Making a bootstrap see the offset charge of a Cooper-pair box with Josephson energy −3 cos φ − cos 3φ

An island has H = 4(n − g)² + V in units of e²/2C, with V = −3 cos φ − cos 3φ and offset charge g = 0.2. The phase has period 2π, and n = −i d/dφ counts Cooper pairs, with no cut-off. Bound the ground energy E₀.

Bounds, including those on ε and the shift, are rounded outwards (lower ones down, upper ones up). Gaps and percentages come from the printed numbers.

The charging energy is 4n² − 1.6n + 0.16. With u = exp(iφ), n − g has the same commutators as n, so squares alone can't prove more than the ground energy at g = 0. But charges are integers, which makes P = n(n − 1) nonnegative.

The bound that ignores the offset is min ε, where ε is the local energy of any exp F at g = 0. Take
  F = 0.57 cos φ + 0.02 cos 3φ
  ∂F = −0.57 sin φ − 0.06 sin 3φ
  ε = −0.657 − 0.72 cos φ + 0.513 cos 2φ − 0.28 cos 3φ + 0.1368 cos 4φ + 0.0072 cos 6φ
A sum of squares proves ε ≥ −1.12, so E₀ ≥ −1.12. On the charge states −1, 0, 1, 2,
  H = [5.76, −1.5, 0, −0.5; −1.5, 0.16, −1.5, 0; 0, −1.5, 2.56, −1.5; −0.5, 0, −1.5, 12.96],
and the vector (0.23, 1, 0.46, 0.06) gives E₀ ≤ −0.878.

Level L imposes ⟨O†O⟩ ≥ 0 on products of up to L of V's exponentials, or up to L − 1 and one charge, and ⟨O†PO⟩ ≥ 0 on products of up to L − 1. The duals are checked exactly. The gap is the distance to the best upper bound, relative to the shift E₀(g) − E₀(0) ≈ 0.0622.

L | free moments | lower bound without P | with P | gap | seconds
1 | 9 | −1.208 | −1.208 | 4.8 | 0.02
2 | 26 | −0.970 | −0.918 | 0.19 | 0.04
3 | 44 | −0.968613 | −0.906437 | 4.6×10⁻⁴ | 0.1
4 | 62 | −0.968611026 | −0.906408481 | 4.2×10⁻⁷ | 0.4

A trial state with |n| ≤ 30 gives E₀ ≤ −0.906408455. At g = 0, the last bound without P and a similar trial state put E₀(0) in [−0.968611026, −0.968611024], so the shift lies in [0.062202543, 0.062202571]. At level 2 the heaviest term with P is about 1.1 O†PO, with O ≈ 1 − 0.1u − 0.2u⁻¹, rounded to tenths and without any smaller terms.

kept at level 3 (selected cases) | lower bound | part of the full gain
no P | −0.96862 | 0%
only ⟨P⟩ ≥ 0 | −0.96862 | 0%
⟨O†PO⟩ with up to one exponential | −0.91442 | 87.2%
everything | −0.90644 | 100%

The last optimum without P has ⟨n⟩ = g and ⟨n(n − 1)⟩ = 0.021, so ⟨P⟩ ≥ 0 by itself doesn't exclude it.

As the offset varies:

g | E₀, from level 3 and a trial state
0.1 | [−0.951982, −0.951957]
0.3 | [−0.845658, −0.845620]
0.4 | [−0.792077, −0.792064]
0.5 | [−0.7703921, −0.7703896]